Which operators carry a lower bound: 8 electrons in 6 orbitals of performic acid

Performic acid (CH₂O₃, SMILES O=COO, with its heavy atoms numbered from the left). Bond lengths in Å: C–O3 1.32; O3–O4 1.40. We keep 8 electrons in 6 localized RHF/6-31G* orbitals, and freeze the other 24. Filled in the mean field: 1 = σ(C–O3), 2 = σ(O3–O4), 3 = sp(O4), 4 = p(O3). Empty: 5 = σ*(O3–O4), 6 = σ*(C–O3).

Let a_p and b_p remove an up and a down electron from orbital p, and E_pq = a_p†a_q + b_p†b_q. Then H = Σ h_pq E_pq + ½ Σ (pq|rs) (E_pq E_rs − δ_qr E_ps) is defined by these rounded integrals, with h_pq = h_qp and (pq|rs) = (qp|rs) = (rs|pq). Any others are set to zero. That can drop small repulsion integrals, apart from their mean field, which we add to h. With that and the rounding, this H is only a model of the active space. Energies are in millihartree.
h11 = −4987, h22 = −4890, h33 = −4026, h44 = −4353, h55 = −4081, h66 = −3157, h12 = −270, h13 = 17, h15 = −107, h16 = 654, h23 = −262, h25 = −328, h26 = −11, h35 = 292, h36 = 9, h56 = 11
(11|11) = 900, (11|22) = 540, (11|33) = 283, (11|44) = 677, (11|55) = 518, (11|66) = 723, (22|22) = 764, (22|33) = 536, (22|44) = 569, (22|55) = 714, (22|66) = 454, (33|33) = 905, (33|44) = 309, (33|55) = 595, (33|66) = 259, (44|44) = 734, (44|55) = 548, (44|66) = 563, (55|55) = 726, (55|66) = 441, (66|66) = 669
(12|12) = 35, (14|14) = 78, (15|15) = 29, (16|16) = 168, (23|23) = 35, (24|24) = 30, (25|25) = 221, (26|26) = 18, (35|35) = 61, (45|45) = 24, (46|46) = 28, (56|56) = 19
(11|16) = −104, (11|25) = 166, (11|26) = −19, (11|35) = −42, (11|36) = 13, (22|12) = 53, (22|15) = 39, (22|16) = −114, (22|23) = 42, (22|25) = 25, (22|35) = −67, (33|12) = 16, (33|15) = 21, (33|16) = −35, (33|23) = 16, (33|25) = −182, (33|26) = 16, (33|36) = −34, (44|12) = 16, (44|16) = −146, (44|25) = 174, (44|35) = −47, (44|56) = 23, (55|12) = 35, (55|15) = 28, (55|16) = −119, (55|23) = 28, (55|26) = 15, (55|35) = −48, (66|16) = −25, (66|25) = 128, (66|26) = −17, (66|35) = −33, (66|36) = 13, (66|56) = 13
(12|15) = 30, (12|16) = −18, (12|26) = −12, (12|56) = −18, (14|24) = 18, (14|45) = 14, (14|46) = −28, (15|26) = −14, (15|56) = −19, (16|25) = −68, (16|26) = −18, (16|35) = 14, (16|56) = −13, (23|25) = −20, (23|35) = −42, (24|45) = 25, (25|36) = 13, (25|56) = 14, (26|56) = 16

E₀ is the lowest energy of this finite-basis H for 8 electrons with total spin 0. ⟨H⟩ is linear in the moments γ_pq = ⟨E_pq⟩ and Γ(pq|rs) = ⟨E_pq E_rs⟩ − δ_qr γ_ps, the spin-free one- and two-electron reduced density matrices (RDMs). As H is real, we can take the state to be real, with γ_pq = γ_qp and Γ(pq|rs) = Γ(rs|pq) = Γ(qp|sr). Minimizing ⟨H⟩ over all values of the moments that meet a chosen set of necessary conditions is a semidefinite program, and gives a lower bound (the variational 2-RDM method, or bootstrap).

Our operators are the excitations E_pq, the triplet excitations M_pq = √6 b_p†a_q, the singlet pairs S_pq = b_q a_p + b_p a_q, the triplet pairs T_pq = √6 a_q a_p, the hole pairs S† and T†, and c_p = √2 a_p and c†. The square roots only clear fractions. Averaging a state over all directions of its spin leaves γ and Γ unchanged, so we always do so, for trial states too. Then γ and Γ determine the averages of our operators' products. Normal ordering gives
⟨M_pq†M_rs⟩ = 3δ_pr γ_qs − Γ(qp|rs) − 2Γ(qs|rp)
⟨T_pq†T_rs⟩ = Γ(pr|qs) − Γ(ps|qr)
For holes, add 2δ_pq w_rs + 2δ_rs w_pq − δ_ps w_rq − δ_rq w_ps to each Γ(pq|rs), where w = δ − γ.

The N-representability conditions that we impose are:
- Sum rules, two for the number of electrons and one for the total spin: Σ γ_pp = 8, Σ_r Γ(pq|rr) = 7γ_pq and Σ_r Γ(pr|rq) = −2γ_pq.
- Box bounds: 0 ≤ γ_pp ≤ 2, 0 ≤ Γ(pp|qq) ≤ 4, and any other γ is within ±1 and Γ within ±2.
- ⟨A†A⟩ ≥ 0 for each single operator A above.
- The square O†O has ⟨O†O⟩ ≥ 0 for every real combination O of the operators in a chosen basis, so that their moment matrix ⟨A†B⟩ is positive semidefinite. It has a block for each type of operator, and the constant 1 counts as type E. Complete blocks give the P (S, T), Q (S†, T†) and G (E, M) conditions.

This H is small enough to diagonalize, so we do that first. To make a trial state, we take the main kets of the exact lowest state, and optimize and round their amplitudes. This trial state, which we don't normalize, gives an upper bound. In its kets, pq creates the singlet pair a_p†b_q† + a_q†b_p†, and pp creates a_p†b_p†.
ψ = 500|11 22 33 44⟩ − 68|11 33 44 55⟩ − 31|22 33 44 66⟩ − 17|11 22 44 55⟩ − 10|11 23 44 55⟩ − 8|11 22 33 55⟩ + 8|16 25 33 44⟩ − 7|11 22 33 66⟩ − 5|12 33 44 55⟩ − 5|12 33 44 56⟩ − 5|12 33 44 66⟩ − 5|22 33 44 55⟩ + 5|33 44 55 66⟩ − 4|16 22 35 44⟩ − 3|11 22 35 44⟩ − 3|11 25 36 44⟩ − 3|11 33 44 66⟩ + 2|16 22 33 44⟩ − |16 22 44 55⟩
Its energy is U ≈ −21959.011, and its correlation energy, counted from its first ket, is 50. The orbitals hold 1.99, 1.96, 2.00, 2.00, 0.04 and 0.01 electrons. By the gap we mean U minus the lower bound, and by a gain or loss a rise or fall of the lower bound. We also use E₀ to judge our progress and decide when to stop.

We start with all 157 operators in the basis. The bound is then −21960.726, and the gap is 1.715. Adding the T1 and T2 conditions as well, ⟨O†O + OO†⟩ ≥ 0 for every cubic O, would leave 0.233. The question is which of our operators the bound needs, if we let the gap grow to a limit of about 5.5. Choices are made before rounding, and ties or very near ties are broken arbitrarily. Gains, losses and computed bounds follow from the rounded gaps, so a very small gain or loss shows as zero. Moments, matrix entries, weights and other diagnostics are each rounded from unrounded values, so they can disagree in the last digits, or show as zero when small. Numbers are computed in floating point unless they are called proved. Proved bounds are rounded outwards, and the windows between them come from the printed numbers, as do percentages. By the minimizer we mean the optimal moments, taken near their analytic centre if they aren't unique.

Leaving aside the smallest blocks:
block | operators | gap without it | gap with no other block
E | 37 | 49.4 | 54.4
M | 36 | 3.30 | 802
S | 21 | 2.395 | 4406
S† | 21 | 7.69 | 3151
T | 15 | 1.715 | 10479
T† | 15 | 2.528 | 10050

The dual solution is a certificate: it writes ⟨H⟩ as the bound plus nonnegative terms, such as weighted squares. A term's slack is its value in ψ, so the slacks add up to the gap and show where the bound, or ψ, falls short. In a tight certificate, an operator's square can therefore have a large weight only if the operator nearly annihilates ψ. A certificate's split into squares isn't unique, so squares that we quote in different places can come from different splits.

These are some of the certificate's main squares:
weight | operator | slack
632 | E16 + 0.13 E33 − 0.13 E25 − 0.41 + … | 0.13
430 | E25 − 0.27 E33 − 0.2 E55 + 0.85 + … | 0.20
151 | M11 + 0.95 M66 + 0.77 M22 + 0.7 M55 + … | 0.04
63 | M16 − 0.3 M25 + 0.18 M55 − 0.13 M15 + … | 0.04
60 | E12 − 0.98 E11 − 0.95 E66 + 0.76 E56 + … | 0.38
54 | M25 + 0.54 M55 + 0.34 M33 + 0.34 M22 + … | 0.05
26 | S55 − 0.32 S56 + 0.14 S22 − 0.11 S16 + … | 0.03
Since E16 puts an electron into the nearly full σ(C–O3), it nearly annihilates ψ, and its square averages to only 0.012 there.
Since E25 puts an electron into the nearly full σ(O3–O4), it nearly annihilates ψ, and its square averages to only 0.041 there.
The sum E11 + E66 counts the electrons in σ(C–O3) and σ*(C–O3) together, and that number fluctuates much less than its parts: its variance is 0.0018 in ψ, against 0.018 for E11 alone.

We first remove the whole of blocks T, c and c†, which leaves a gap of 1.715. We then try removing each operator in turn, and drop E34, E43, E44, M13, M34, M43, M44, M56, M63, S14, S15, S16, S24, S26, S34, S35, S36, S45, S46, S14†, S24†, S34†, S45†, S46†, T14†, T24†, T34†, T45† and T46†, which add little. That leaves a gap of 1.741. From here we remove one operator at a time. Removing an operator is like adding an infinite ε to its diagonal entry in the moment matrix. As ε grows, the bound falls at the rate Z, the operator's diagonal entry in the certificate's Gram matrix. But Z shrinks as other operators take over, at first over the range r = −Z/(dZ/dε). So Zr is a rough guide to the loss. It is usually too low, and far too low if the others can't take over fully. One extra solve gives Z and r for every operator, from the interior-point solver's Hessian on the central path at a barrier weight of gap/200. The first time, we try every removal by solving again. After that we try the four with the least Zr, five at random, and those that lost least when last tried. We take the one that loses least, and the tables show it with a random sample of the others that we tried.

Next we remove these, with the gap after each: E54 → 1.742; E24 → 1.748; M65 → 1.754; E64 → 1.762; E41 → 1.765; E14 → 1.765; E42 → 1.765; E45 → 1.772; E46 → 1.772; M54 → 1.779; M31 → 1.787; M21 → 1.791; E13 → 1.800; T36† → 1.810; S13 → 1.822; S13† → 1.839; M51 → 1.855.

With 84 operators left, the gap is 1.855. We try 11 removals, and show 7.
operator | Z | r | Zr | loss
E22 | 47 | 0.0039 | 0.18 | 0.320
M24 | 0.38 | 0.058 | 0.022 | 0.026
M36 | 2.2 | 0.0072 | 0.016 | 0.042
M64 | 0.0089 | 2.1 | 0.019 | 0.021
S35† | 170 | 0.00090 | 0.15 | 0.055
S56† | 0.046 | 0.63 | 0.029 | 0.033
T13† | 2.4 | 0.0067 | 0.016 | 0.024
We remove M64, which moves an electron from p(O3) to σ*(C–O3) and flips its spin.
The new minimizer has Γ(44|66) = 0.0225 (0.0211 in ψ) and Γ(46|46) = −0.038 (−0.027 in ψ; coefficient 28 in ⟨H⟩, counting every term with this moment). For A = M46 and B = M64,
⟨A†A⟩ = 3γ66 − 2Γ(44|66) − Γ(46|64) = 0.0014
⟨A†B⟩ = −3Γ(46|46) = 0.113, ⟨B†B⟩ = 3γ44 − 2Γ(44|66) − Γ(46|64) = 5.96
So O = A − 0.02B has ⟨O†O⟩ = −0.00074, against 0.00026 in ψ.

With 83 operators left, the gap is 1.876. We try 11 removals, and show 8.
operator | Z | r | Zr | loss
E56 | 52 | 0.0073 | 0.38 | 1.56
M23 | 1.7 | 0.012 | 0.020 | 0.029
M25 | 63 | 0.0044 | 0.28 | 0.983
M36 | 2.2 | 0.0072 | 0.016 | 0.040
M46 | 4.3 | 0.0040 | 0.017 | 0.020
S23† | 101 | 0.0011 | 0.11 | 0.074
T13† | 2.4 | 0.0067 | 0.016 | 0.023
T26† | 2.7 | 0.088 | 0.24 | 0.385
We remove M46, which moves an electron from σ*(C–O3) to p(O3) and flips its spin.
The new minimizer has Γ(25|44) = −0.005 (0.000 in ψ; coefficient 348 in ⟨H⟩) and Γ(26|44) = 0.0027 (0.0000 in ψ; coefficient 0 in ⟨H⟩). For A = M46, B = M42, C = M45 and D = M24,
⟨A†A⟩ = 3γ66 − 2Γ(44|66) − Γ(46|64) = 0.0014
⟨A†B⟩ = 3γ26 − Γ(24|46) − 2Γ(26|44) = −0.0016, ⟨B†B⟩ = 3γ22 − 2Γ(22|44) − Γ(24|42) = 0.0031
⟨A†C⟩ = 3γ56 − 2Γ(44|56) − Γ(45|64) = 0.0024, ⟨B†C⟩ = 3γ25 − Γ(24|45) − 2Γ(25|44) = 0.0006, ⟨C†C⟩ = 3γ55 − 2Γ(44|55) − Γ(45|54) = 0.0040
⟨A†D⟩ = −3Γ(24|64) = 0.0008, ⟨B†D⟩ = −3Γ(24|24) = −0.015, ⟨C†D⟩ = −3Γ(24|54) = 0.000, ⟨D†D⟩ = 3γ44 − 2Γ(22|44) − Γ(24|42) = 0.12
So O = A + 0.8B − 0.5C + 0.1D has ⟨O†O⟩ = −0.0021, against 0.0023 in ψ.

Next we remove these, with the gap after each: M26 → 1.913; M24 → 1.930; M23 → 1.954.

With 79 operators left, the gap is 1.954. We try 10 removals, and show 8.
operator | Z | r | Zr | loss
E21 | 21 | 0.023 | 0.48 | 0.697
E53 | 0.55 | 1.2 | 0.66 | 2.52
E62 | 0.10 | 1.5 | 0.15 | 0.270
M36 | 2.0 | 0.0091 | 0.018 | 0.046
M45 | 4.0 | 0.0061 | 0.024 | 0.015
M55 | 59 | 0.0017 | 0.10 | 0.180
T13† | 2.6 | 0.0069 | 0.018 | 0.029
T25† | 176 | 0.0035 | 0.62 | 0.642
We remove M45, which moves an electron from σ*(O3–O4) to p(O3) and flips its spin. That makes the constant matter more: its loss rises from 0.570 to 0.775.
The new minimizer has Γ(25|44) = −0.005 (0.000 in ψ; coefficient 348 in ⟨H⟩) and Γ(15|44) = 0.0033 (0.0000 in ψ; coefficient 0 in ⟨H⟩). For A = M41, B = M42, C = M45 and D = M14,
⟨A†A⟩ = 3γ11 − 2Γ(11|44) − Γ(14|41) = 0.0044
⟨A†B⟩ = 3γ12 − 2Γ(12|44) − Γ(14|42) = 0.0019, ⟨B†B⟩ = 3γ22 − 2Γ(22|44) − Γ(24|42) = 0.0034
⟨A†C⟩ = 3γ15 − Γ(14|45) − 2Γ(15|44) = −0.0025, ⟨B†C⟩ = 3γ25 − Γ(24|45) − 2Γ(25|44) = 0.0007, ⟨C†C⟩ = 3γ55 − 2Γ(44|55) − Γ(45|54) = 0.0040
⟨A†D⟩ = −3Γ(14|14) = −0.0090, ⟨B†D⟩ = −3Γ(14|24) = 0.0025, ⟨C†D⟩ = −3Γ(14|54) = 0.0002, ⟨D†D⟩ = 3γ44 − 2Γ(11|44) − Γ(14|41) = 0.034
So O = A − 0.7B + 0.6C + 0.3D has ⟨O†O⟩ = −0.0021, against 0.0030 in ψ.

Next we remove these, with the gap after each: M14 → 1.989; M41 → 1.991; M42 → 1.991; M32 → 2.008.

With 74 operators left, the gap is 2.008. We try 8 removals, and show 5.
operator | Z | r | Zr | loss
1 | 1379 | 0.00021 | 0.29 | 0.848
M12 | 1.4 | 0.015 | 0.021 | 0.022
S11 | 0.36 | 0.90 | 0.32 | 0.501
S56† | 0.037 | 0.70 | 0.026 | 0.038
T13† | 3.2 | 0.0072 | 0.023 | 0.038
We remove M12, which moves an electron from σ(O3–O4) to σ(C–O3) and flips its spin.
The new minimizer has Γ(13|61) = −0.005 (0.000 in ψ; coefficient 0 in ⟨H⟩) and Γ(66|66) = 0.0101 (0.0085 in ψ). For A = M11, B = M66, C = M36 and D = M12,
⟨A†A⟩ = 3γ11 − 3Γ(11|11) = 0.00611
⟨A†B⟩ = −Γ(11|66) − 2Γ(16|61) = −0.00530, ⟨B†B⟩ = 3γ66 − 3Γ(66|66) = 0.00554
⟨A†C⟩ = −Γ(11|36) − 2Γ(13|61) = 0.00523, ⟨B†C⟩ = −3Γ(36|66) = −0.00404, ⟨C†C⟩ = 3γ66 − 2Γ(33|66) − Γ(36|63) = 0.0084
⟨A†D⟩ = 3γ12 − 3Γ(11|12) = 0.00574, ⟨B†D⟩ = −Γ(12|66) − 2Γ(16|62) = −0.0005, ⟨C†D⟩ = −Γ(12|63) − 2Γ(13|62) = 0.0005, ⟨D†D⟩ = 3γ22 − 2Γ(11|22) − Γ(12|21) = 0.0243
So O = A + 0.7B − 0.3C − 0.2D has ⟨O†O⟩ = −0.00040, against 0.0029 in ψ.

Next we remove S56†, which leaves a gap of 2.069.

With 72 operators left, the gap is 2.069. We try 15 removals, and show 7.
operator | Z | r | Zr | loss
E23 | 4.9 | 0.0082 | 0.040 | 0.064
E31 | 26 | 0.0029 | 0.075 | 0.138
M35 | 59 | 0.0020 | 0.12 | 0.090
M62 | 0.021 | 2.8 | 0.059 | 0.084
S25 | 2.7 | 0.012 | 0.032 | 0.075
S35† | 176 | 0.0011 | 0.19 | 0.092
T56† | 0.0077 | 3.9 | 0.030 | 0.042
We remove T56†, which puts a triplet pair into σ*(O3–O4) and σ*(C–O3).
The new minimizer has γ15 = 0.008 (0.000 in ψ; coefficient −214 in ⟨H⟩) and Γ(22|35) = −0.0198 (−0.0227 in ψ; coefficient −134 in ⟨H⟩). For A = T23†, B = T25†, C = T12† and D = T56†,
⟨A†A⟩ = 6 − 3γ22 − 3γ33 + Γ(22|33) − Γ(23|32) = 0.00011
⟨A†B⟩ = −3γ35 + Γ(22|35) − Γ(23|52) = 0.00014, ⟨B†B⟩ = 6 − 3γ22 − 3γ55 + Γ(22|55) − Γ(25|52) = 0.0003
⟨A†C⟩ = 3γ13 + Γ(12|23) − Γ(13|22) = 0.00007, ⟨B†C⟩ = 3γ15 + Γ(12|25) − Γ(15|22) = 0.0004, ⟨C†C⟩ = 6 − 3γ11 − 3γ22 + Γ(11|22) − Γ(12|21) = 0.0030
⟨A†D⟩ = Γ(25|36) − Γ(26|35) = −0.042, ⟨B†D⟩ = 3γ26 + Γ(25|56) − Γ(26|55) = 0.022, ⟨C†D⟩ = Γ(15|26) − Γ(16|25) = −0.086, ⟨D†D⟩ = 6 − 3γ55 − 3γ66 + Γ(55|66) − Γ(56|65) = 5.84
So O = A − 0.7B + 0.4C + 0.02D has ⟨O†O⟩ = −0.0010, against 0.0011 in ψ.

With 71 operators left, the gap is 2.111. We try 11 removals, and show 8.
operator | Z | r | Zr | loss
E11 | 85 | 0.0041 | 0.35 | 0.91
E23 | 4.5 | 0.0087 | 0.039 | 0.066
M22 | 70 | 0.0016 | 0.11 | 0.245
M53 | 0.086 | 1.1 | 0.095 | 0.156
S25 | 2.6 | 0.012 | 0.031 | 0.072
S12† | 8.4 | 0.0036 | 0.030 | 50.5
S36† | 38 | 0.0055 | 0.21 | 0.226
T13† | 2.8 | 0.0071 | 0.020 | 0.037
We remove T13†, which puts a triplet pair into σ(C–O3) and sp(O4).
The new minimizer has γ26 = 0.006 (0.000 in ψ; coefficient −22 in ⟨H⟩). For A = T16†, B = T12† and C = T13†,
⟨A†A⟩ = 6 − 3γ11 − 3γ66 + Γ(11|66) − Γ(16|61) = 0.0007
⟨A†B⟩ = −3γ26 + Γ(11|26) − Γ(12|61) = 0.0001, ⟨B†B⟩ = 6 − 3γ11 − 3γ22 + Γ(11|22) − Γ(12|21) = 0.0026
⟨A†C⟩ = −3γ36 + Γ(11|36) − Γ(13|61) = −0.0027, ⟨B†C⟩ = −3γ23 + Γ(11|23) − Γ(12|31) = −0.0042, ⟨C†C⟩ = 6 − 3γ11 − 3γ33 + Γ(11|33) − Γ(13|31) = 0.0085
So O = A + 0.7B + 0.6C has ⟨O†O⟩ = −0.0016, against 0.0023 in ψ.

Next we remove these, with the gap after each: M36 → 2.182; E23 → 2.245.

With 68 operators left, the gap is 2.245. We try 10 removals, and show 7.
operator | Z | r | Zr | loss
E66 | 93 | 0.0073 | 0.68 | 5.07
M15 | 2.1 | 0.015 | 0.032 | 0.058
S25 | 2.4 | 0.013 | 0.031 | 0.069
S55 | 36 | 0.0067 | 0.24 | 0.86
S15† | 7.9 | 0.0051 | 0.040 | 56.1
S16† | 25 | 0.0046 | 0.12 | 112.2
T23† | 54 | 0.0017 | 0.092 | 0.105
We remove M15, which moves an electron from σ*(O3–O4) to σ(C–O3) and flips its spin.
The new minimizer has Γ(12|55) = 0.010 (0.006 in ψ; coefficient 70 in ⟨H⟩) and Γ(22|55) = 0.0127 (0.0106 in ψ). For A = M25, B = M15, C = M52 and D = M53,
⟨A†A⟩ = 3γ55 − 2Γ(22|55) − Γ(25|52) = 0.1170
⟨A†B⟩ = −2Γ(12|55) − Γ(15|52) = −0.0157, ⟨B†B⟩ = 3γ55 − 2Γ(11|55) − Γ(15|51) = 0.0120
⟨A†C⟩ = −3Γ(25|25) = 0.8120, ⟨B†C⟩ = −3Γ(15|25) = −0.058, ⟨C†C⟩ = 3γ22 − 2Γ(22|55) − Γ(25|52) = 5.86
⟨A†D⟩ = −3Γ(25|35) = −0.133, ⟨B†D⟩ = −3Γ(15|35) = 0.02, ⟨C†D⟩ = 3γ23 − 2Γ(23|55) − Γ(25|53) = 0.00, ⟨D†D⟩ = 3γ33 − 2Γ(33|55) − Γ(35|53) = 5.86
So O = A + 0.5B − 0.13C + 0.02D has ⟨O†O⟩ = −0.0028, against 0.0020 in ψ.

Next we remove S25, which leaves a gap of 2.368.

With 66 operators left, the gap is 2.368. We try 10 removals, and show 7.
operator | Z | r | Zr | loss
M35 | 76 | 0.0048 | 0.36 | 0.343
S33 | 0.060 | 1.6 | 0.10 | 0.103
S56 | 7.1 | 0.0091 | 0.065 | 0.306
S11† | 77 | 0.0051 | 0.39 | 149.6
S12† | 13 | 0.0043 | 0.056 | 50.4
S15† | 10 | 0.0073 | 0.073 | 56.1
T23† | 50 | 0.0019 | 0.10 | 0.135
We remove S33, which takes a singlet pair from sp(O4).

Next we remove these, with the gap after each: S23 → 2.543; T23† → 2.632.

With 63 operators left, the gap is 2.632. We try 11 removals, and show 8.
operator | Z | r | Zr | loss
E11 | 88 | 0.0057 | 0.50 | 54.6
E51 | 0.060 | 1.5 | 0.090 | 0.158
M16 | 88 | 0.0057 | 0.50 | 1.96
M33 | 54 | 0.0013 | 0.070 | 0.155
S12† | 10 | 0.0047 | 0.047 | 50.5
S15† | 9.2 | 0.0070 | 0.064 | 56.2
S35† | 213 | 0.0039 | 0.83 | 0.53
S66† | 0.51 | 1.2 | 0.61 | 1.79
We remove M33, which flips the spin in sp(O4).
The new minimizer has Γ(13|36) = −0.0095 (−0.0074 in ψ; coefficient 0 in ⟨H⟩). For A = M16, B = M33, C = M22 and D = M61,
⟨A†A⟩ = 3γ66 − 2Γ(11|66) − Γ(16|61) = 0.0277
⟨A†B⟩ = −2Γ(13|36) − Γ(16|33) = 0.0043, ⟨B†B⟩ = 3γ33 − 3Γ(33|33) = 0.0055
⟨A†C⟩ = −2Γ(12|26) − Γ(16|22) = 0.0010, ⟨B†C⟩ = −Γ(22|33) − 2Γ(23|32) = −0.0040, ⟨C†C⟩ = 3γ22 − 3Γ(22|22) = 0.009
⟨A†D⟩ = −3Γ(16|16) = 0.393, ⟨B†D⟩ = −2Γ(13|36) − Γ(16|33) = 0.004, ⟨C†D⟩ = −2Γ(12|26) − Γ(16|22) = 0.001, ⟨D†D⟩ = 3γ11 − 2Γ(11|66) − Γ(16|61) = 5.96
So O = A − 0.8B − 0.4C − 0.07D has ⟨O†O⟩ = −0.0029, against 0.0041 in ψ.

With 62 operators left, the gap is 2.787. We try 12 removals, and show 7.
operator | Z | r | Zr | loss
E51 | 0.066 | 1.4 | 0.092 | 0.169
M22 | 4.7 | 0.0083 | 0.039 | 0.114
M55 | 5.9 | 0.0073 | 0.043 | 0.153
S12 | 0.090 | 1.2 | 0.11 | 0.172
S12† | 11 | 0.0049 | 0.054 | 50.4
S15† | 8.9 | 0.0070 | 0.062 | 56.2
T26† | 3.9 | 0.11 | 0.43 | 0.71
We remove M22, which flips the spin in σ(O3–O4). That makes E22 matter more: its loss rises from 2.68 to 3.71.
The new minimizer has Γ(12|26) = −0.012 (−0.008 in ψ; coefficient −24 in ⟨H⟩) and Γ(16|16) = −0.132 (−0.123 in ψ; coefficient 168 in ⟨H⟩). For A = M16, B = M22 and C = M61,
⟨A†A⟩ = 3γ66 − 2Γ(11|66) − Γ(16|61) = 0.0278
⟨A†B⟩ = −2Γ(12|26) − Γ(16|22) = 0.0088, ⟨B†B⟩ = 3γ22 − 3Γ(22|22) = 0.010
⟨A†C⟩ = −3Γ(16|16) = 0.395, ⟨B†C⟩ = −2Γ(12|26) − Γ(16|22) = 0.009, ⟨C†C⟩ = 3γ11 − 2Γ(11|66) − Γ(16|61) = 5.96
So O = A − 0.6B − 0.07C has ⟨O†O⟩ = −0.0045, against 0.0052 in ψ.

Next we remove these, with the gap after each: M55 → 3.02; S12 → 3.19.

With 59 operators left, the gap is 3.19. We try 9 removals, and show 8.
operator | Z | r | Zr | loss
E26 | 116 | 0.011 | 1.3 | 5.68
E56 | 42 | 0.014 | 0.59 | 18.35
M11 | 15 | 0.0039 | 0.059 | 0.16
M66 | 16 | 0.0061 | 0.10 | 0.19
S22 | 0.26 | 0.79 | 0.21 | 0.61
S12† | 14 | 0.0054 | 0.076 | 72.1
S26† | 2.6 | 0.034 | 0.088 | 0.17
S33† | 161 | 0.022 | 3.5 | 85.1
We remove M11, which flips the spin in σ(C–O3).

With 58 operators left, the gap is 3.35. We try 9 removals, and show 8.
operator | Z | r | Zr | loss
E32 | 17 | 0.0070 | 0.12 | 71.9
E63 | 0.11 | 2.5 | 0.28 | 0.45
M25 | 79 | 0.024 | 1.9 | 2.34
M52 | 1.5 | 1.0 | 1.5 | 2.72
M53 | 0.16 | 2.4 | 0.38 | 0.45
M66 | 4.9 | 0.0077 | 0.038 | 0.07
S26† | 3.0 | 0.032 | 0.10 | 0.19
T12† | 9.2 | 0.017 | 0.16 | 0.41
We remove M66, which flips the spin in σ*(C–O3).

With 57 operators left, the gap is 3.42. We try 13 removals, and show 7.
operator | Z | r | Zr | loss
E32 | 17 | 0.0071 | 0.12 | 72.0
E51 | 0.080 | 1.6 | 0.13 | 0.20
M62 | 0.048 | 4.3 | 0.21 | 0.35
S56 | 10 | 0.019 | 0.19 | 0.25
S12† | 18 | 0.0070 | 0.13 | 72.2
S36† | 23 | 0.0056 | 0.13 | 0.29
T15† | 7.2 | 0.025 | 0.18 | 0.77
We remove E51, which moves an electron from σ(C–O3) to σ*(O3–O4).

With 56 operators left, the gap is 3.62. We try 12 removals, and show 7.
operator | Z | r | Zr | loss
E36 | 49 | 0.012 | 0.59 | 114.8
M53 | 0.16 | 2.2 | 0.35 | 0.41
S44 | 0.079 | 2.2 | 0.17 | 0.19
S56 | 10 | 0.020 | 0.20 | 0.24
S11† | 56 | 0.011 | 0.62 | 149.5
S23† | 78 | 0.0066 | 0.51 | 1.65
S26† | 3.2 | 0.031 | 0.10 | 0.22
We remove S44, which takes a singlet pair from p(O3).

Next we remove S26†, which leaves a gap of 4.00.

With 54 operators left, the gap is 4.00. We try 9 removals, and show 7.
operator | Z | r | Zr | loss
E32 | 23 | 0.0060 | 0.14 | 72.1
M62 | 0.054 | 4.4 | 0.24 | 0.40
S11 | 0.13 | 1.3 | 0.17 | 0.41
S56 | 5.6 | 0.017 | 0.10 | 0.22
S22† | 52 | 0.015 | 0.78 | 132.7
S23† | 81 | 0.0070 | 0.57 | 1.65
S44† | 143 | 0.057 | 8.2 | 659
We remove S56, which takes a singlet pair from σ*(O3–O4) and σ*(C–O3).

With 53 operators left, the gap is 4.22. We try 12 removals, and show 6.
operator | Z | r | Zr | loss
E53 | 0.69 | 1.4 | 1.0 | 2.94
M16 | 144 | 0.033 | 4.8 | 4.35
M62 | 0.053 | 4.4 | 0.23 | 0.40
S11 | 0.15 | 1.5 | 0.23 | 0.47
S15† | 17 | 0.010 | 0.17 | 56.3
S36† | 21 | 0.0064 | 0.13 | 0.30
We remove S36†, which puts a singlet pair into sp(O4) and σ*(C–O3).

Next we remove these, with the gap after each: M62 → 4.89; M53 → 5.19.

Every removal that we try now would take the gap past our limit, so we stop. A check of all the removals shows that the cheapest, of S11, would raise it to 5.57. We end with these 50 operators, for which the bound is −21964.20 and the gap is 5.19:
Block E: all but E13, E14, E23, E24, E34, E41, E42, E43, E44, E45, E46, E51, E54 and E64
Block M: M16, M25, M35, M52, M61
Block S: S11, S22, S55, S66
Block S†: all but S13†, S14†, S24†, S26†, S34†, S36†, S45†, S46† and S56†
Block T†: T12†, T15†, T16†, T25†, T26†, T35†

Losses don't add. Two operators that can stand in for each other lose more together than the sum, and two that need each other lose less. We try a random 40 of the 778 pairs that share an orbital or a block. These are the three that lose most relative to the sum, the two that lose least, and three more at random:
A | B | without A | without B | without both
E21 | E61 | 4.72 | 13.32 | 87.5
E22 | S22† | 11.96 | 132.9 | 1079
E26 | E62 | 17.01 | 1.67 | 233.3
E52 | S25† | 37.9 | 113.1 | 232.7
E56 | T26† | 30.5 | 1.01 | 31.0
M25 | M61 | 3.20 | 2.47 | 7.56
S11 | T16† | 0.38 | 1.24 | 1.34
T12† | T25† | 0.48 | 2.08 | 2.13

The sum-of-squares certificate for the conditions that we chose, rounded to rational numbers and verified in exact arithmetic, proves E₀ ≥ −21964.20. These are some of its main squares:
weight | operator | slack
589 | E16 + 0.24 E66 + 0.16 E33 − 0.69 + … | 0.5
417 | E25 − 0.52 E33 − 0.41 E55 + 1.81 + … | 0.5
156 | M16 − 0.19 M25 − 0.07 M61 + 0.05 M35 + … | 0.2
96 | E12 − 0.91 E66 − 0.75 E11 + 0.49 E22 + … | 0.8
56 | S22† + 0.55 S11† + 0.18 S25† + 0.16 S55† + … | 0.1
54 | M25 + 0.5 M35 − 0.13 M52 + … | 0.05
To see why M16 and M61 go together, note that M16|22 33 44 66⟩ = −M61|11 22 33 44⟩. These kets have amplitudes −31 and 500 in ψ, so they cancel in M16 − 0.062 M61. Its square averages to 0.0012 in ψ, against 0.024 for M16 alone.

With the trial state, we have proved −21964.20 ≤ E₀ ≤ −21959.01, a window of 5.19, or 10% of ψ's correlation energy. Our earlier diagonalization gave E₀ ≈ −21959.24, so the lower bound is off by 4.96 and the upper by 0.23.